Confining the equilibrium size of ¹A₁g in two electrons on seven charges 1/2 (centred octahedron)

Two electrons move in the continuum around fixed point charges: X(2) and X(3) are the poles of a regular octahedron and X(4), X(5), X(6) and X(7) go round its equator, all at a distance R from X(1) at its centre. In atomic units Ĥ = h₁ + h₂ + 1/r₁₂ + C/R, with h = −∇²/2 − (1/2)/r_X(1) − (1/2)/r_X(2) − (1/2)/r_X(3) − (1/2)/r_X(4) − (1/2)/r_X(5) − (1/2)/r_X(6) − (1/2)/r_X(7). Here C/R is the centres' exact repulsion, so C is 6·(1/4)/1 + 12·(1/4)/1.4142 + 3·(1/4)/2 ≈ 3.996. The point group is Oh, with X(1) at (0, 0, 0)R and X(2) at (0, 1.00, 0)R and the others placed by symmetry. E(R) is the lowest level in ¹A₁g (totally symmetric). Where is its minimum, with the shape held fixed?

Bounds are rounded outwards (lower ones down, upper ones up), C is rounded down in the bound for small R, and each chord's constant term comes from its rounded slope. Gaps and percentages come from the printed numbers, and the gaps are rounded up.

At each size, h is replaced by certified lower bounds on its levels, and 1/r₁₂ by the smaller (Q r₁₂ Q)⁻¹ on a set Q of orbital pairs. That is Bazley's lower bound on E, and it also gives a ρ below the next level. A normalized ψ of K correlated Gaussians gives the upper bound λ, with residual r = (Ĥ − λ)ψ. For a shift c that makes Ĥ + c positive, (Ĥ − E)(Ĥ − ρ)/(Ĥ + c) ≥ 0. This weighted form of Temple's inequality puts E within the gap μ(ρ + c)/(ρ − λ) of λ, for a certified μ ≥ ⟨r|(Ĥ + c)⁻¹|r⟩, rounded up far enough to cover the rounding of λ. An uncertified scan with a small basis locates the well and guides the choice of sizes. At R = 2.45, where ρ = −0.075 and c = 1.599:

K | λ | weighted gap
8 | −0.47728 | 0.00191·1.524/0.40228 ≤ 0.00724
16 | −0.47791 | 0.000348·1.524/0.40291 ≤ 0.00132
32 | −0.478025 | 3.24×10⁻⁵·1.524/0.403025 ≤ 0.000123

The well's lowest upper bound is U = −0.478025, at R = 2.45. Other sizes, each with its own c, can do with fewer Gaussians where they lie well above that:

R | Bazley | ρ | K | λ | weighted gap | best lower bound L | seconds
1.2 | −0.2340 | 0.672 | 8 | −0.21065 | 0.00243·3.042/0.88265 ≤ 0.00838 | −0.21903 | 17
2.15 | −0.4863 | 0.000 | 32 | −0.472257 | 2.86×10⁻⁵·1.692/0.472257 ≤ 0.000103 | −0.472360 | 71
2.39 | −0.4895 | −0.069 | 32 | −0.477817 | 3.25×10⁻⁵·1.549/0.408817 ≤ 0.000124 | −0.477941 | 68
2.45 | −0.4894 | −0.075 | 32 | −0.478025 | 3.24×10⁻⁵·1.524/0.403025 ≤ 0.000123 | −0.478148 | 67
2.52 | −0.4886 | −0.094 | 32 | −0.477813 | 3.50×10⁻⁵·1.491/0.383813 ≤ 0.000136 | −0.477949 | 69
2.8 | −0.4838 | −0.226 | 32 | −0.473301 | 3.81×10⁻⁵·1.277/0.247301 ≤ 0.000197 | −0.473498 | 67
5 | −0.3930 | −0.289 | 8 | −0.3891 | 0.00214·1.062/0.1001 ≤ 0.0228 | −0.3930 | 20
11 | −0.2758 | −0.272 | 8 | −0.2725 | 0.00326·1.355/0.0005 ≤ 8.8346 | −0.2758 | 36
23 | −0.2818 | −0.283 | 8 | −0.256 | no bound | −0.2818 | 29

Scaling lengths by R turns R²Ĥ into a kinetic energy plus R times a fixed potential, so R²E is concave and lies above its chords. Between sizes a and b, R²(E − U) is therefore at least its own chord less |U|(R − a)(b − R). Give each size with L > U the reach w = R√((L − U)/|U|), rounded down. By Cauchy–Schwarz, E stays above U between two sizes whose reaches add up to more than the step between them:

R | L − U | w | w + next w, against the step
1.2 | 0.258995 | 0.883 | 1.117 > 0.95
2.15 | 0.005665 | 0.234 | 0.2656 > 0.24
2.39 | 0.000084 | 0.0316 | —
2.45 | −0.000123 | no reach | —
2.52 | 0.000076 | 0.0317 | 0.3037 > 0.28
2.8 | 0.004527 | 0.272 | 2.372 > 2.2
5 | 0.085025 | 2.1 | 9.25 > 6
11 | 0.202225 | 7.15 | 21.85 > 12
23 | 0.196225 | 14.7 | —

For small R, uniting the centres and dropping the electrons' repulsion (1s², charge 7/2) gives E ≥ −12.25 + 3.9963/R, which is at least 1.07 up to R = 0.3. Its reach there is 0.539, and 1.422 > 0.9 joins it to R = 1.2. Over R ≤ 23, then, E is lowest between R = 2.39 and 2.52 (±2.6%), which proves a local minimum. The chords there, rounded down to R²E ≥ 2.848079 − 2.333944R and 2.907856 − 2.358343R, keep E above −0.47816 and −0.47817, so that minimum is in [−0.47817, −0.478025]. Reaching R = 11 from there costs at least 0.202225. The minimum is between 0.228025 and 0.22817 below separated centres with one 1s electron on a charge 1/2 and one 1s electron on another charge 1/2 (−1/8 − 1/8 = −0.25), a depth known to ±0.032%. Other ways of breaking up, or of changing shape, may lie lower. Bazley's bounds alone first exceed U at R = 1.2 and 5, going outwards.